Valence bonds for a Heisenberg magnet on the complete bipartite graph of 3 + 3 sites

Site i has spin sᵢ and spin vector Sᵢ (ħ = 1). Enclose the lowest level E₀ of total spin 0, for
  (a) H = S₁·S₄ + S₁·S₅ + S₁·S₆ + S₂·S₄ + S₂·S₅ + S₂·S₆ + S₃·S₄ + S₃·S₅ + S₃·S₆, with all spins 1/2
  (b) H = 2S₁·S₄ + 2S₁·S₅ + 2S₁·S₆ + 2S₂·S₄ + 2S₂·S₅ + 2S₂·S₆ + S₃·S₄ + S₃·S₅ + S₃·S₆, with all spins 1/2
  (c) H = S₁·S₄ + S₁·S₅ + S₁·S₆ + S₂·S₄ + S₂·S₅ + S₂·S₆ + 4S₃·S₄ + S₃·S₅ + S₃·S₆, with all spins 1/2
  (d) H = 2S₁·S₄ + S₁·S₅ + S₁·S₆ + 2S₂·S₄ + S₂·S₅ + S₂·S₆ + 2S₃·S₄ + S₃·S₅ + S₃·S₆, with all spins 1/2

(a) Let (i j) be the singlet ↑ᵢ↓ⱼ − ↓ᵢ↑ⱼ. A basis is a = (1 2)(3 4)(5 6), b = (1 6)(2 3)(4 5), c = (1 2)(3 6)(4 5), d = (1 4)(2 3)(5 6), e = (1 6)(2 5)(3 4). The operator Tᵢⱼ = ½ − 2Sᵢ·Sⱼ is 1 minus the swap, and crossed bonds reduce by (1 3)(2 4) = (1 2)(3 4) + (1 4)(2 3). It turns a, b, c, d, e into
  T₁₄: −d, −d, a + b + c + d + e, 2d, a + b + c + d + e
  T₁₅: a + e, b + d, −a − b − d − e, b + d, a + e
  T₁₆: −e, 2b, −b, −b, 2e
  T₂₄: a + d, b + e, −a − b − d − e, a + d, b + e
  T₂₅: −e, −e, a + b + c + d + e, a + b + c + d + e, 2e
  T₂₆: a + e, b + c, b + c, −a − b − c − e, a + e
  T₃₄: 2a, −e, −a, −a, 2e
  T₃₅: a + c, b + e, a + c, −a − b − c − e, b + e
  T₃₆: −c, −c, 2c, a + b + c + d + e, a + b + c + d + e
Here H = 9/4 + K/2 with K = −T₁₄ − T₁₅ − T₁₆ − T₂₄ − T₂₅ − T₂₆ − T₃₄ − T₃₅ − T₃₆, and
  Ka = −6a
  Kb = −6b
  Kc = −6c
  Kd = −6d
  Ke = −4a − 4b − 2c − 2d − 12e

The characteristic polynomial is x⁵ + 36x⁴ + 504x³ + 3456x² + 11664x + 15552 = (x + 6)⁴(x + 12). The lowest root is −12. Hence E₀ = −15/4 = −3.75. The best single pairing, (1 6)(2 5)(3 4), has −9/4, so resonance supplies about 40% of E₀. An eigenvector is 2a + 2b + c + d + 3e.

(b) Here H = 15/4 + K/2 with K = −2T₁₄ − 2T₁₅ − 2T₁₆ − 2T₂₄ − 2T₂₅ − 2T₂₆ − T₃₄ − T₃₅ − T₃₆, and
  Ka = −9a
  Kb = −11b − c
  Kc = −9c
  Kd = −a − 11d
  Ke = −7a − 6b − 3c − 3d − 20e

The characteristic polynomial is x⁵ + 60x⁴ + 1398x³ + 15920x² + 89001x + 196020 = (x + 9)²(x + 11)²(x + 20). The lowest root is −20. Hence E₀ = −25/4 = −6.25. The best single pairing, (1 6)(2 5)(3 4), has −15/4, so resonance supplies about 40% of E₀. An eigenvector is 2a + 2b + c + d + 3e.

(c) Here H = 3 + K/2 with K = −T₁₄ − T₁₅ − T₁₆ − T₂₄ − T₂₅ − T₂₆ − 4T₃₄ − T₃₅ − T₃₆, and
  Ka = −12a
  Kb = −6b + 3e
  Kc = 3a − 6c
  Kd = 3a − 6d
  Ke = −4a − 4b − 2c − 2d − 18e

The characteristic polynomial is x⁵ + 48x⁴ + 876x³ + 7632x² + 31968x + 51840 = (x + 6)²(x + 12)(x² + 24x + 120). The lowest root is −12 − 2√6 ≈ −16.8990. Hence E₀ = −3 − √6 ≈ −5.4495. The best single pairing, (1 5)(2 6)(3 4), has −9/2, so resonance supplies about 17% of E₀.

(d) Here H = 3 + K/2 with K = −2T₁₄ − T₁₅ − T₁₆ − 2T₂₄ − T₂₅ − T₂₆ − 2T₃₄ − T₃₅ − T₃₆, and
  Ka = −9a
  Kb = −7b + d
  Kc = a − 7c
  Kd = −9d
  Ke = −5a − 6b − 3c − 3d − 16e

The characteristic polynomial is x⁵ + 48x⁴ + 894x³ + 8128x² + 36225x + 63504 = (x + 7)²(x + 9)²(x + 16). The lowest root is −16. Hence E₀ = −5. The best single pairing, (1 5)(2 6)(3 4), has −3, so resonance supplies about 40% of E₀. An eigenvector is 2a + 2b + c + d + 3e.